Lower bounds from spin-reflection positivity for a 12-site piece of the triangular lattice in the attractive Hubbard model

The sites, with one orbital each, lie on a triangular grid:

   1   2   3
 4       5   6   7
   8   9      10
    11  12

The 17 nearest-neighbour bonds are 1–2–3, 5–6–7, 8–9, 11–12, 1–4, 2–5, 3–5, 3–6, 4–8, 5–9, 6–10, 7–10, 8–11, 9–11 and 9–12. The Hamiltonian is H = −Σ tᵢⱼhᵢⱼ + U Σ nᵢ↑nᵢ↓, where hᵢⱼ = Σσ (c†ᵢσ cⱼσ + h.c.) hops along a bond. The hopping tᵢⱼ is −2 on 3–5, and −1 on the other bonds, with U = −8.

E(N) is the lowest energy of this finite lattice model with N electrons. We certify E(10) and its even neighbours.

Bounds are rounded outwards (lower ones down, upper ones up), unless marked ≈. Differences and percentages come from the printed numbers.

Every multiplet of 10 electrons has a state with five of each spin. Its amplitudes form a 792×792 matrix W, indexed by the up and down occupations a and b. H acts as L(W) = TW + WT + D∘W, where T is the one-body operator for five spinless fermions, ∘ multiplies entries and D(a, b) = −8a·b. So D is minus a Gram matrix.

Replacing a Hermitian W by |W| can't raise that term and changes no other, so some lowest state has W₀ ⪰ 0 (Lieb). If W ≻ 0 and L(W) ⪰ eW, then E(10) tr(W₀W) = tr(W₀L(W)) ≥ e tr(W₀W). This matrix form of Barta's bound needs only 792×792 factorizations for 627,264 amplitudes. The one-electron levels are −2.416, −1.932, −1.615, −1.205, −1, −0.799, −0.551, 0.266, 1.337, 1.746, 2.591 and 3.579. W = 1 has L(W) = 2T − 40, so the lowest five give e ≈ 2×(−8.168) − 40 = −56.336. The best determinant found gives −43.78813 and a converged Lanczos vector −45.53284. Errors below are measured from the latter, as shares of the correlation energy between the two, 1.74471.

The matrix exp(−βT) is a number-projected BCS state, and multiplying its entries by exp(−gD), a Gutzwiller factor, keeps it positive. With tr W² = 1 and δ = 10⁻⁷ added to the diagonal, the largest e and the Rayleigh quotient bracket E(10) (a dash is below −100):

β | g = 0 | g = 0.05 | g = 0.1 | g = 0.2 | g = 0.3
0.1 | [−50.9, −43.2] | [−52.5, −42.3] | [−53.6, −41.7] | [−55.1, −40.8] | [−56, −40.3]
0.2 | [−47.2, −44.61] | [−49.5, −43.9] | [−51.3, −42.9] | [−53.9, −41.5] | [−55.2, −40.7]
0.3 | [−66, −44.63] | [−47.2, −44.70] | [−49.5, −43.9] | [−52.8, −42.1] | [−54.6, −41.0]
0.5 | [–, −43.0] | [−56, −44.91] | [−47.1, −44.90] | [−51.0, −43.0] | [−53.7, −41.5]
1 | [–, −39.4] | [−81, −43.4] | [−51.8, −45.04] | [−49.3, −44.0] | [−52.3, −42.1]
2 | [–, −36.7] | [−97, −41.5] | [−68, −44.1] | [−64, −44.1] | [−65, −42.4]

The best lower bound here, at β = 0.5 and g = 0.1, errs by 90%, and the best upper bound, at β = 1 and g = 0.1, by 28%. Lanczos vectors grown from W = 1 needn't be positive, so δ is tuned for their lower bounds.

steps | least eigenvalue of W | δ | E(10) ≥ | error | E(10) ≤ | error
4 | −0.009 | 0.03 | −47.95 | 139% | −44.808 | 42%
8 | −0.009 | 0.03 | −48.73 | 183% | −45.318 | 12%
12 | −0.006 | 0.03 | −50.63 | 292% | −45.442 | 5.2%
16 | −0.003 | 0.03 | −50.78 | 301% | −45.485 | 2.7%
24 | −0.002 | 0.03 | −52.59 | 404% | −45.520 | 0.74%
32 | −9×10⁻⁴ | 0.003 | −49.33 | 218% | −45.5305 | 0.13%
48 | 8×10⁻⁶ | 10⁻⁴ | −46.42 | 51% | −45.53282 | 0.0011%

After 180 Lanczos steps, W's eigenvalues begin 0.448, 0.281, 0.270, 0.234 and 0.210. With δ = 10⁻⁹ it proves −45.53286 ≤ E(10) ≤ −45.53284, in 11 s. Other sectors go the same way.

N | size of W | free electrons | E(N) ≥ | E(N) ≤ | E(N) − E(N − 2)
4 | 66 | −8.696 | −19.0567 | −19.0566 | –
6 | 220 | −11.926 | −28.0616 | −28.0615 | [−9.0050, −9.0048]
8 | 495 | −14.336 | −36.8747 | −36.8746 | [−8.8132, −8.8130]
10 | 792 | −16.336 | −45.5329 | −45.5328 | [−8.6583, −8.6581]
12 | 924 | −17.934 | −54.0049 | −54.0048 | [−8.4721, −8.4719]
14 | 792 | −19.036 | −62.3274 | −62.3273 | [−8.3226, −8.3224]

So at N = 10 the next pair costs 0.1860 to 0.1864 more than the last, against 0.402 for free electrons.